Masses 1, 5 and 5 with charges 1, 1 and 1 in a 3D trap, at coupling 0.2

In the 3D continuum (ħ = 1), with no exchange symmetry imposed,
H = p₁²/2 + p₂²/10 + p₃²/10 + r₁²/2 + r₂²/2 + r₃²/2 + 0.2/r₁₂ + 0.2/r₁₃ + 0.2/r₂₃.
Bound the lowest energy E.

Final and intermediate bounds are rounded outwards (lower ones down, upper ones up), with their coefficients rounded in the safe direction. Gaps come from the printed bounds.

1. No repulsion. Dropping the positive repulsion leaves independent oscillators, so E ≥ (3/2)(1 + √5/5 + √5/5) ≥ 2.8416.

2. Tangents. By convexity in r², g/r ≥ 3g/(2d) − gr²/(2d³):
d = 1.5: 0.2/r₁₂ ≥ 0.2 − 0.060r₁₂²/2
d = 1.5: 0.2/r₁₃ ≥ 0.2 − 0.060r₁₃²/2
d = 1.2: 0.2/r₂₃ ≥ 0.25 − 0.116r₂₃²/2
The potential is then at least 0.65 + Σ Kᵢⱼrᵢ·rⱼ/2, with K = [0.88, 0.06, 0.06; 0.06, 0.824, 0.116; 0.06, 0.116, 0.824].

3. A sum of squares. For symmetric B and the mass matrix M, Σ ‖(∇ⱼ + (Br)ⱼ)ψ‖²/(2mⱼ) ≥ 0 says that the kinetic energy plus r·BM⁻¹Br/2 is at least (3/2)Σ Bᵢᵢ/mᵢ. B = [0.93, 0.04, 0.04; 0.04, 2.01, 0.14; 0.04, 0.14, 2.01] leaves
K − BM⁻¹B = [0.01446, 0.0056, 0.0056; 0.0056, 0.01046, 0.00184; 0.0056, 0.00184, 0.01046],
which is diagonally dominant, hence nonnegative. Dropping it, E ≥ 0.65 + (3/2)(0.93 + 2.01/5 + 2.01/5) = 3.251.

4. A Gaussian trial state. In exp(−r·Cr/20), ⟨pᵢ²⟩ = 0.15Cᵢᵢ, and each Cartesian component has the covariance 5C⁻¹. A component of rᵢⱼ has the variance σ² = 5(C⁻¹ᵢᵢ + C⁻¹ⱼⱼ − 2C⁻¹ᵢⱼ), and ⟨1/rᵢⱼ⟩ = √(2/π)/σ. Take C = [9, 1, 1; 1, 20, 2; 1, 2, 20], whose leading minors are 9, 179, 3528, with C⁻¹ = [396, −18, −18; −18, 179, −17; −18, −17, 179]/3528.
Kinetic energy: 0.075(9 + 20/5 + 20/5) = 1.275
Trap: (15/2)(396 + 179 + 179)/3528 ≤ 1.60290
Repulsion: √(1411.2/π)·(0.2/√611 + 0.2/√611 + 0.2/√392) ≤ 0.55707
So E ≤ 1.275 + 1.60290 + 0.55707 ≤ 3.4350.

Result: 3.251 ≤ E ≤ 3.4350. The gap is 31.0% of the trial energy's rise above step 1, 0.5934.

Second case. With no exchange symmetry imposed,
H = p₁²/2 + p₂²/10 + p₃²/10 + r₁²/2 + r₂²/2 + r₃²/2 + 0.5/r₁₂ + 0.5/r₁₃ + 0.5/r₂₃.

1. No repulsion. Dropping the positive repulsion leaves independent oscillators, so E ≥ (3/2)(1 + √5/5 + √5/5) ≥ 2.841.

2. Tangents. By convexity in r², g/r ≥ 3g/(2d) − gr²/(2d³):
d = 1.6: 0.5/r₁₂ ≥ 0.4687 − 0.123r₁₂²/2
d = 1.6: 0.5/r₁₃ ≥ 0.4687 − 0.123r₁₃²/2
d = 1.4: 0.5/r₂₃ ≥ 0.5357 − 0.183r₂₃²/2
The potential is then at least 1.4731 + Σ Kᵢⱼrᵢ·rⱼ/2, with K = [0.754, 0.123, 0.123; 0.123, 0.694, 0.183; 0.123, 0.183, 0.694].

3. A sum of squares. B = [0.86, 0.1, 0.1; 0.1, 1.82, 0.24; 0.1, 0.24, 1.82] leaves
K − BM⁻¹B = [0.0104, −0.0042, −0.0042; −0.0042, 0.01, −0.00172; −0.0042, −0.00172, 0.01],
which is diagonally dominant, hence nonnegative. Dropping it, E ≥ 1.4731 + (3/2)(0.86 + 1.82/5 + 1.82/5) ≥ 3.855.

4. A Gaussian trial state. Take C = [8, 1, 1; 1, 17, 3; 1, 3, 17], whose leading minors are 8, 135, 2212, with C⁻¹ = [280, −14, −14; −14, 135, −23; −14, −23, 135]/2212.
Kinetic energy: 0.075(8 + 17/5 + 17/5) = 1.11
Trap: (15/2)(280 + 135 + 135)/2212 ≤ 1.8649
Repulsion: √(884.8/π)·(0.5/√443 + 0.5/√443 + 0.5/√316) ≤ 1.2694
So E ≤ 1.11 + 1.8649 + 1.2694 ≤ 4.245.

Result: 3.855 ≤ E ≤ 4.245. The gap is 27.8% of the trial energy's rise above step 1, 1.404.

Third case. With no exchange symmetry imposed,
H = p₁²/2 + p₂²/10 + p₃²/10 + r₁²/2 + r₂²/2 + r₃²/2 + 1/r₁₂ + 1/r₁₃ + 1/r₂₃.

1. No repulsion. As in the last case.

2. Tangents. By convexity in r², g/r ≥ 3g/(2d) − gr²/(2d³):
d = 1.8: 1/r₁₂ ≥ 0.8333 − 0.172r₁₂²/2
d = 1.8: 1/r₁₃ ≥ 0.8333 − 0.172r₁₃²/2
d = 1.6: 1/r₂₃ ≥ 0.9375 − 0.245r₂₃²/2
The potential is then at least 2.6041 + Σ Kᵢⱼrᵢ·rⱼ/2, with K = [0.656, 0.172, 0.172; 0.172, 0.583, 0.245; 0.172, 0.245, 0.583].

3. A sum of squares. B = [0.79, 0.14, 0.14; 0.14, 1.62, 0.35; 0.14, 0.35, 1.62] leaves
K − BM⁻¹B = [0.02406, 0.00624, 0.00624; 0.00624, 0.01402, −0.0014; 0.00624, −0.0014, 0.01402],
which is diagonally dominant, hence nonnegative. Dropping it, E ≥ 2.6041 + (3/2)(0.79 + 1.62/5 + 1.62/5) ≥ 4.761.

4. A Gaussian trial state. Take C = [8, 2, 2; 2, 15, 4; 2, 4, 15], whose leading minors are 8, 116, 1584, with C⁻¹ = [209, −22, −22; −22, 116, −28; −22, −28, 116]/1584.
Kinetic energy: 0.075(8 + 15/5 + 15/5) = 1.05
Trap: (15/2)(209 + 116 + 116)/1584 ≤ 2.0881
Repulsion: √(633.6/π)·(1/√369 + 1/√369 + 1/√288) ≤ 2.3155
So E ≤ 1.05 + 2.0881 + 2.3155 ≤ 5.454.

Result: 4.761 ≤ E ≤ 5.454. The gap is 26.5% of the trial energy's rise above step 1, 2.613.